Error bounds on the dipole moment μ_z of SiN⁻

SiN⁻ has a bond of 1.58 Å, with z pointing from Si to N. Ĥ is the Coulomb Hamiltonian of 10 electrons (12 more are frozen) in 9 orbitals: 5σ² 6σ² 7σ² 2π⁴ of Hartree–Fock (RHF) in aug-cc-pVDZ, and the span of their 4 most occupied MP2 natural virtuals. Its rounded integrals define a finite-basis problem, not the continuum one. Energies are in mEh, with totals counted from E(RHF) = −343.328 Eh. The Fock levels are 5σ −775 (75% on N), 6σ −298 (52% on Si), 7σ −151 (55% on Si), 2π −124 (64% on N), 3π 421 (53% on Si), 8σ 722 (69% on Si) and 9σ 817. Percentages are uncertified weights of orbitals on atoms and, below, of vectors in excitations i → a of the RHF determinant (only the largest are listed).

ψ is the lowest of 1436 ¹A₁ states (in C₂v), and A is the dipole moment μ_z, Σqz over all charges q, about the centre of nuclear charge (in D). Operators are projected on these states. Enclose ⟨A⟩ in ψ from the means E, a and standard deviations σ, Δ of Ĥ, A in trial states φ: the normalized Møller–Plesset wavefunctions through a given order. A sharp floor under the second level may be used. Bounds are rounded outwards. Widths are taken from the printed bounds; other table entries, intermediate steps and diagnostics use unrounded values.

As an exception, ratios quoted in the text come from the printed numbers. Bounds on sin θ are rounded up, and the worst-case cos θ down.

The one-electron matrix of A has the rounded eigenvalues −7.4, −5.88, −4.84 (×2), −3.25, 0.33, 1.55 (×2), 6.63, and the frozen electrons add 15.18. Filling the unrounded ones from either end with 5 pairs gives A₋ = −37.3 ≤ A ≤ A₊ = 28.9. Shell by shell, RHF gives 15.175 (frozen electrons) − 2×3.625 (5σ) − 2×0.882 (6σ) + 2×0.725 (7σ) − 4×2.706 (2π) ≈ −3.21. The determinant's Δ² = 4×3.02² (2π → 3π) + 2×3.07² (7σ → 8σ) + … ≈ 7.55², and its σ² = 488² is 30% 2π² → 3π², 15% 5σ 2π → 3π 8σ and 12% 6σ 2π → 3π 9σ. The second ¹A₁ level (94% 2π → 3π), rounded down, is β = 120. A verified Cholesky factorization of Ĥ − β plus a rank-one term proves that only ψ lies below it (this step needs the whole matrix, and is not timed below).

Write ψ = φ cos θ + χ sin θ, with χ ⊥ φ. Any admixture of levels above β adds to the spread of φ's energy, so (Temple, Eckart) tan θ ≤ σ/(β − E), which for order 2 is 143.8/(120 + 139.7): at worst, sin θ = 0.485 and cos θ = 0.8745. If B ⪰ 0 has mean b in φ, Cauchy–Schwarz gives ⟨B⟩ ≥ ⟨ψ|B|φ⟩²/b ≥ (b cos θ − Δ sin θ)²/b for a positive bracket (Weinhold). Here a = −2.89 and Δ = 6.075. For B = A + 37.3 the bracket is 34.41×0.8745 − 6.075×0.485 = 27.15, so ⟨A⟩ ≥ −37.3 + 27.15²/34.41 ≈ −15.9. For B = 28.9 − A the bracket is 31.79×0.8745 − 6.075×0.485 = 24.85, so ⟨A⟩ ≤ 28.9 − 24.85²/31.79 ≈ 9.5.

The same steps for each trial state, with the milliseconds taken to find it, give:
φ | dimension | ms | E | σ | a | Δ | sin θ ≤ | lower | upper
RHF | 1 | <0.1 | 0.0 | 488 | −3.21 | 7.55 | 0.972 | A₋ | A₊
order 1 | 78 | 1 | −116.3 | 296 | −2.84 | 6.12 | 0.782 | −29.2 | 21.8
order 2 | 751 | 2 | −139.7 | 144 | −2.89 | 6.07 | 0.485 | −15.9 | 9.5
order 3 | 1380 | 3 | −143.7 | 80.2 | −3.05 | 6.00 | 0.292 | −9.3 | 2.9
order 4 | 1436 | 3 | −144.9 | 48.4 | −2.91 | 5.95 | 0.180 | −6.1 | 0.2
order 6 | 1436 | 5 | −145.5 | 17.6 | −2.96 | 5.95 | 0.0661 | −3.9 | −2.0
order 8 | 1436 | 6 | −145.6 | 4.87 | −2.98 | 5.95 | 0.0184 | −3.22 | −2.75

⟨A⟩ is negative, as order 6 is the first to prove. The width at order 8 is 2.1 times 0.228, the distance from RHF's −3.212 to the uncertified true −2.984.

Diagonalization (uncertified) gives E₀ = −145.59 and ⟨A⟩ = −2.984, and locates the slack. For some of the trial states, the table compares the bound on sin θ that an exact E₀ would allow with the true value, and then shows what the error χ is made of and how much it changes ⟨A⟩:
φ | E − E₀ | Eckart's √((E − E₀)/(β − E₀)) | true sin θ | χ | unsigned cosine of χ and (A − a)φ | linear term, sin 2θ ⟨χ, Aφ⟩ | ⟨A⟩ − a
order 2 | 5.9 | 0.15 | 0.062 | 66% doubles | 0.16 | −0.12 | −0.092
order 3 | 1.9 | 0.085 | 0.036 | 55% doubles | 0.14 | 0.061 | 0.070
order 4 | 0.73 | 0.053 | 0.023 | 43% doubles | 0.30 | −0.080 | −0.077
order 6 | 0.094 | 0.019 | 0.0076 | 39% doubles | 0.26 | −0.023 | −0.023
order 8 | 0.0065 | 0.0050 | 0.0020 | 52% doubles | 0.10 | −0.0024 | −0.0024

At order 3, the bound on sin θ is 8.1 times the truth: it allows for an error only 266 above E₀, while the root-mean-square excitation is 2230. For order 3, (A − a)φ is 79% singles and χ mainly doubles, and taking the two as parallel overstates the linear term 7.1-fold.

With order 8's sin θ ≤ 0.0184, other observables are bounded too:
observable | range | RHF | a | Δ | lower | upper
quadrupole moment Θ_zz, ½Σq(3z² − r²) over all charges q, about the centre of nuclear charge (in ea₀²) | [−37.5, 21.5] | −5.85 | −5.88 | 7.19 | −6.16 | −5.60
inverse-distance sum at N, Σ1/r over the active electrons, with r measured from the N nucleus (in a₀⁻¹) | [3.13, 9.86] | 6.653 | 6.643 | 0.801 | 6.612 | 6.673

Varying Si–N, with new orbitals, order 8 gives:
Si–N | β − E | σ | sin θ ≤ | range | a | Δ | lower | upper
1.40 Å | 323 | 2.64 | 0.00818 | [−34.1, 27.5] | −2.59 | 5.53 | −2.69 | −2.49
1.58 Å | 266 | 4.87 | 0.0184 | [−37.3, 28.9] | −2.98 | 5.95 | −3.22 | −2.75
1.80 Å | 210 | 20.2 | 0.0960 | [−41.4, 30.9] | −3.4 | 6.48 | −5.1 | −1.8
2.10 Å | 130 | 310 | 0.923 | [−47.2, 34.8] | −3.5 | 7.40 | −44.9 | 33.2
2.50 Å | −2341 | 1330 | no bound | – | – | – | – | –